Exactly solvable pieces for the SU(3) Heisenberg model on a 1/3-depleted body-centred cubic lattice, J = (1/2, 1, 1, 1/3)

SU(3) spins, each with three colours, sit on an infinite body-centred cubic lattice with 1/3 of its sites removed. Its 3D cell has four sites (A1, A2, B1, B2), and B1(−1,0,0) is B1 shifted by (−1,0,0) cells. Each cell's eleven bonds form four symmetry classes:
class 1, J₁ = 1/2: A1–B1, A1–B1(−1,0,0), A1–B1(0,1,0), A2–B2, A2–B2(0,1,0), A2–B2(1,1,0) (making sheets)
class 2, J₂ = 1: A1–A2, A1–A2(−1,0,0), A1–A2(−1,−1,0) (making sheets)
class 3, J₃ = 1: B1–B2(0,0,1) (making dimers)
class 4, J₄ = 1/3: B1–B2 (making dimers)
H = Σ J Pᵢⱼ counts each bond once, and Pᵢⱼ swaps two sites' colours. Bound the ground-state energy per site, e.

Decimal bounds are rounded outwards (lower ones down, upper ones up). Gaps and percentages come from the printed numbers.

Let pₖ be the mean of ⟨P⟩ over class k. The classes have 3/2, 3/4, 1/4 and 1/4 bonds per site, so e = (3/4)p₁ + (3/4)p₂ + (1/4)p₃ + (1/12)p₄. An operator inequality on a small piece, averaged over its symmetry copies, constrains p₁, p₂, p₃ and p₄ in any state. Minimizing e under such constraints gives a lower bound. A piece's sites are numbered as listed. The sum C of all swaps within a set equals Σ (column − row) over the boxes of its Young diagram, which has at most three rows, and subsets' diagrams combine by the Littlewood–Richardson rule. Diagrams are given by row lengths, in the order of the C terms.

Single bonds allow −1 ≤ p₁, p₂, p₃, p₄ ≤ 1, so e ≥ −11/6, with the optimum p = (−1, −1, −1, −1).

Stars.
(a) On the four-arm star {A1, A2, B1, A2(−1,0,0), A2(−1,−1,0)}, P₁₂+P₁₃+P₁₄+P₁₅ = C(1…5) − C(2…5) has minimum −2, at [2,2,1] [2,2] (C = −2, 0) and [3,1,1] [3,1] (C = 0, 2), and next −1, at [4,1] [4] (C = 5, 6). Its bonds 1–3 (class 1) and 1–2, 1–4, 1–5 (class 2) give p₁ + 3p₂ ≥ −2, which the last optimum's −4 violates.
(b) On the five-arm star {B1, A1, B2, A1(1,0,0), A1(0,−1,0), B2(0,0,1)}, P₁₂+P₁₃+P₁₄+P₁₅+P₁₆ = C(1…6) − C(2…6) has minimum −2, at [3,2,1] [3,2] (C = 0, 2) and [4,1,1] [4,1] (C = 3, 5), and next −1, for example at [2³] [2,2,1] (C = −3, −2). Its bonds 1–2, 1–4, 1–5 (class 1), 1–6 (class 3) and 1–3 (class 4) give 3p₁ + p₃ + p₄ ≥ −2, which the last optimum's −5 violates.
(c) On the six-arm star {A1, A2, B1, A2(−1,0,0), B1(−1,0,0), B1(0,1,0), A2(−1,−1,0)}, P₁₂+P₁₃+P₁₄+P₁₅+P₁₆+P₁₇ = C(1…7) − C(2…7) has minimum −2, at [3,3,1] [3,3] (C = 1, 3), [4,2,1] [4,2] (C = 3, 5) and [5,1,1] [5,1] (C = 7, 9), and next −1. Its bonds 1–3, 1–5, 1–6 (class 1) and 1–2, 1–4, 1–7 (class 2) give 3p₁ + 3p₂ ≥ −2, which the last optimum's −6 violates.
By p₃ ≥ −1, (a), (b) and (c), e = (1/6)p₃ + (1/8)(p₁ + 3p₂) + (1/12)(3p₁ + p₃ + p₄) + (1/8)(3p₁ + 3p₂) ≥ −1/6 − 1/4 − 1/6 − 1/4 = −5/6, now at p = (0, −2/3, −1, −1).

Complete multipartite pieces.
(d) On the square {A1, B2, A2, A2(−1,−1,0)} (opposite corners first), P₁₃+P₁₄+P₂₃+P₂₄ = C(1…4) − C(3,4) − C(1,2) has minimum −2, at [2,1,1] [2] [1,1] (C = −2, 1, −1) and [2,2] [2] [2] (C = 0, 1, 1), up to swapping like groups of sites, and next 0, for example at [2,1,1] [1,1] [1,1] (C = −2, −1, −1). Its bonds 2–3, 2–4 (class 1) and 1–3, 1–4 (class 2) give 2p₁ + 2p₂ ≥ −2, which the last optimum's −4/3 satisfies.
They gain nothing, as p = (0, −2/3, −1, −1) still satisfies all 3 inequalities kept for these pieces. The others are 2p₁ + p₂ + p₄ ≥ −2, from equal weights on the square {A1, B2, A2, B1} (opposite corners first); and 3p₁ + 2p₂ + p₄ ≥ −3, from equal weights on the complete bipartite graph of 2 + 3 sites {A1, B2, A2, B1, A2(−1,−1,0)}.

Trial states give upper bounds.
A group of n sites, antisymmetrized in n colours, has P = −1 inside. Between groups of n and m sites with s colours in common, ⟨P⟩ = s/(nm).
Colour {A1, A2, A2(−1,−1,0)} with 1,2,3, {B1, B2(0,0,1)} with 1,2, {B2, B1(0,0,−1)} with 2,3, {A1(0,0,1), A2(0,0,1), A1(1,1,1)} with 1,2,3 and {B1(0,0,1), B2(0,0,2)} with 1,3, and repeat by (1,1,−1), (1,0,1) and (0,1,1). Then p₁ = 1/3, p₂ = (4 × (−1) + 5 × 1/3)/9 = −7/27, p₃ = −1 and p₄ = 1/4, so e ≤ −25/144 < −0.1736.
Random colours have e = 11/18, and the trial state gains 113/144 on that.

Each row keeps the pieces above it, except in the last column. Gaps run from the exact fractions above to the −25/144 of the trial state, relative to that gain.
pieces added | inequalities kept for these pieces (the strongest for each left side) | e ≥ | gap | e ≥ from these and single bonds
single bonds | 8 | −1.8334 | 212% | −1.8334
stars | 17 | −0.8334 | 84% | −0.8334
complete multipartite pieces | 3 | −0.8334 | 84% | −1.0834
The last column also rests on:
  for complete multipartite pieces, e = (1/4)p₃ + (1/12)p₄ + (3/8)(2p₁ + 2p₂) ≥ −1/4 − 1/12 − 3/4 = −13/12
Of the inequalities kept in all rows together, 14 aren't printed above, as no bound in the table needs them.

So −0.8334 ≤ e ≤ −0.1736. The trial state leaves slack 0 in p₃ ≥ −1, 14/9 in (a), 9/4 in (b) and 20/9 in (c). Multiplied by 1/6, 1/8, 1/12 and 1/8, that is 0%, 29.5%, 28.4% and 42.1% of the gap of 95/144. With e ≤ −25/144, single bonds and the lettered inequalities force p₂ ≤ 0.658.

With unweighted pieces alone, the bound depends on the number of colours as follows:
colours | inequalities that decide | e ≥
2 | p₁ + p₃ + p₄ ≥ −1 (three-arm star); 2p₁ + p₃ ≥ −1 (three-arm star); p₁ + 3p₂ ≥ −1 (four-arm star); 3p₁ + p₃ ≥ −1 (four-arm star) | −1/2
3 | p₃ ≥ −1 (bond); p₁ + 3p₂ ≥ −2 (four-arm star); 3p₁ + p₃ + p₄ ≥ −2 (five-arm star); 3p₁ + 3p₂ ≥ −2 (six-arm star) | −5/6
4 | p₃ ≥ −1 (bond); p₄ ≥ −1 (bond); 3p₁ + 3p₂ ≥ −3 (six-arm star) | −13/12
5 | p₃ ≥ −1 (bond); p₄ ≥ −1 (bond); 3p₁ + 3p₂ ≥ −4 (six-arm star) | −4/3
6 | p₃ ≥ −1 (bond); p₄ ≥ −1 (bond); 3p₁ + 3p₂ ≥ −5 (six-arm star) | −19/12
8 | p₁ ≥ −1 (bond); p₂ ≥ −1 (bond); p₃ ≥ −1 (bond); p₄ ≥ −1 (bond) | −11/6